How small can Np³³⁺ be?

The neptunium ion Np³³⁺ has 60 electrons and a fixed nucleus, with H = Σᵢ(−½∇ᵢ² − 93/rᵢ) + W (continuum, nonrelativistic, atomic units), where W sums 1/rᵢⱼ over 1770 pairs. What do bounds on energies prove about ⟨Σrᵢ⟩, ⟨Σrᵢ²⟩ and ⟨Σ1/rᵢ²⟩ in an exact ground state, of energy E?

Bounds are rounded outwards (lower ones down, upper ones up), as are the two percentages that pin ⟨Σ1/rᵢ²⟩. The gap and percentages come from the printed numbers.

The Hartree–Fock determinant [Kr] 4d¹⁰ 4f¹⁴ ¹S gives E ≤ −25834. So for an observable A and any number t, a lower bound L on H + tA gives, in the ground state, t⟨A⟩ ≥ L − E ≥ L + 25834. Smearing the 60 electrons to Gaussians of width s lowers their repulsion, and their difference from a screening charge (charges q shaped like exp(−r²/a²)) has a positive Coulomb energy. Dropping that square gives Onsager's inequality W ≥ Σᵢu(rᵢ) − D, with u(r) = maxₛ[Σq erf(r/√(a² + s²))/r − 1/(√(2π)s)] and D = ΣΣqq′/√(π(a² + a′²)). That leaves independent electrons, whose lowest levels we add up. At t = 0, (q, a) = (1.7, 0.016), (5.5, 0.044), (15.9, 0.11), (36.8, 0.29) gives D ≤ 7609.18 (the unrounded sum of self-energies near 72.1, 274, 917, 1863 and cross terms near 225, 274, 243, 833, 779, 2129). At a few radii, with one term for each Gaussian and the smeared electron's self-energy last, adding the terms as rounded:

r | best s | u(r) | screened charge 93 − ru
0.01 | 0.011 | 91 + 135 + 162 + 143 − 36 = 495 | 88.1
0.02 | 0.014 | 69 + 126 + 160 + 143 − 28 = 470 | 83.6
0.05 | 0.023 | 33.6 + 93.0 + 149.7 + 141.3 − 17.3 = 400.3 | 73.0
0.1 | 0.036 | 17.0 + 54.3 + 123.7 + 136.7 − 11.1 = 320.6 | 60.9
0.2 | 0.061 | 8.5 + 27.5 + 77.5 + 121.5 − 6.5 = 228.5 | 47.3
0.5 | 0.15 | 3.40 + 11.00 + 31.80 + 71.37 − 2.66 = 114.91 | 35.5
1 | 0.40 | 1.70 + 5.50 + 15.89 + 36.65 − 1.00 = 58.74 | 34.3

Lower bounds on the filled levels of −½∇² − 93/r + u are 1s² −3845.94, 2s² −704.97, 2p⁶ −685.70, 3s² −207.35, 3p⁶ −197.46, 3d¹⁰ −178.50, 4s² −79.28, 4p⁶ −74.59, 4d¹⁰ −65.69, 4f¹⁴ −53.35, so E ≥ −18610.38 − 7609.18 ≥ −26220. That gap, 386 or 1.5% of the upper bound's size, gets divided by t, so t can't be small, while a large t distorts the atom.

The virial theorem puts the kinetic energy at T ≤ 26220. Hardy's inequality gives ⟨Σ1/rᵢ²⟩ ≤ 8T ≤ 209760. Filling oscillator shells, 2 × 1.5 + 6 × 2.5 + 12 × 3.5 + 20 × 4.5 + 20 × 5.5 = 260, gives ⟨Σrᵢ²⟩ ≥ 260²/2T ≥ 1.28. Filling hydrogenic ones gives ⟨Σ1/rᵢ⟩ ≤ 2√((2/2 + 8/8 + 18/18 + 32/32)T) ≤ 648, so ⟨Σrᵢ⟩ ≥ 60²/648 ≥ 5.5. Adding tA to the one-electron potential, and refitting the screening, gives, around the best t:

A | t | L | ⟨A⟩
Σ1/rᵢ² | −0.015 | −26958 | ≤ 74934
Σ1/rᵢ² | −0.03 | −27809 | ≤ 65834
Σ1/rᵢ² | −0.07 | −31021 | ≤ 74100
Σ1/rᵢ² | 0.02 | −25370 | ≥ 23200
Σ1/rᵢ² | 0.05 | −24303 | ≥ 30620
Σ1/rᵢ² | 0.1 | −22894 | ≥ 29400
Σrᵢ | 150 | −24293 | ≥ 10.2
Σrᵢ | 300 | −22541 | ≥ 10.9
Σrᵢ | 700 | −18308 | ≥ 10.7
Σrᵢ² | 300 | −25115 | ≥ 2.39
Σrᵢ² | 700 | −23955 | ≥ 2.68
Σrᵢ² | 1500 | −22047 | ≥ 2.52

With the term 700r², (q, a) = (1.5, 0.015), (4.9, 0.04), (11.3, 0.092), (42.2, 0.21) gives D ≤ 9035.89 and, per electron, the lower bounds 1s² −3799.68, 2s² −661.45, 2p⁶ −641.85, 3s² −158.38, 3p⁶ −149.37, 3d¹⁰ −132.56, 4s² 5.11, 4p⁶ 8.10, 4d¹⁰ 12.49, 4f¹⁴ 14.95, so H + tA ≥ −14918.92 − 9035.89 ≥ −23955. Hence ⟨Σrᵢ²⟩ ≥ (−23955 + 25834)/700 ≥ 2.68.

With the term 300r, (q, a) = (1.6, 0.015), (5.4, 0.042), (12.5, 0.098), (40.3, 0.22) gives D ≤ 8873.29 and, per electron, the lower bounds 1s² −3797.31, 2s² −648.53, 2p⁶ −631.03, 3s² −133.83, 3p⁶ −125.63, 3d¹⁰ −110.59, 4s² 25.50, 4p⁶ 28.93, 4d¹⁰ 34.63, 4f¹⁴ 40.51, so H + tA ≥ −13667.18 − 8873.29 ≥ −22541. Hence ⟨Σrᵢ⟩ ≥ (−22541 + 25834)/300 ≥ 10.9.

The term −0.03/r² lowers the effective l of s states to √(¼ − 0.06) − ½ = −0.064. Then (q, a) = (1.6, 0.014), (5.7, 0.042), (16.2, 0.11), (36.5, 0.29) gives D ≤ 7726.51 and, per electron, the lower bounds 1s² −4442.68, 2s² −766.71, 2p⁶ −700.85, 3s² −221.04, 3p⁶ −200.37, 3d¹⁰ −179.32, 4s² −83.03, 4p⁶ −75.28, 4d¹⁰ −65.80, 4f¹⁴ −53.22, so H + tA ≥ −20082.20 − 7726.51 ≥ −27809. Hence ⟨Σ1/rᵢ²⟩ ≤ (−27809 + 25834)/(−0.03) ≤ 65834.

For comparison, per electron in the determinant's (not canonical) orbitals:

subshell | ⟨1/r²⟩ | ⟨r⟩ | ⟨r²⟩
1s | 17126 | 0.0163 | 0.000353
2s | 1946 | 0.0679 | 0.00541
2p | 650 | 0.0573 | 0.00397
3s | 459 | 0.169 | 0.0324
3p | 154 | 0.160 | 0.0295
3d | 90.2 | 0.138 | 0.0223
4s | 128 | 0.355 | 0.141
4p | 42.8 | 0.353 | 0.141
4d | 24.3 | 0.347 | 0.138
4f | 15.2 | 0.328 | 0.124
sum over all 60 | 45757 | 14.1 | 4.74

So ⟨Σ1/rᵢ²⟩, of which 1s supplies 75%, is pinned between 66% and 144% of the determinant's value. The bound on ⟨Σrᵢ⟩ reaches 77% (from T alone, 39%), and that on ⟨Σrᵢ²⟩, of which 4f supplies 37%, reaches 57% (from T alone, 27%). Neither gets an upper bound, since for t < 0 the energy is unbounded below.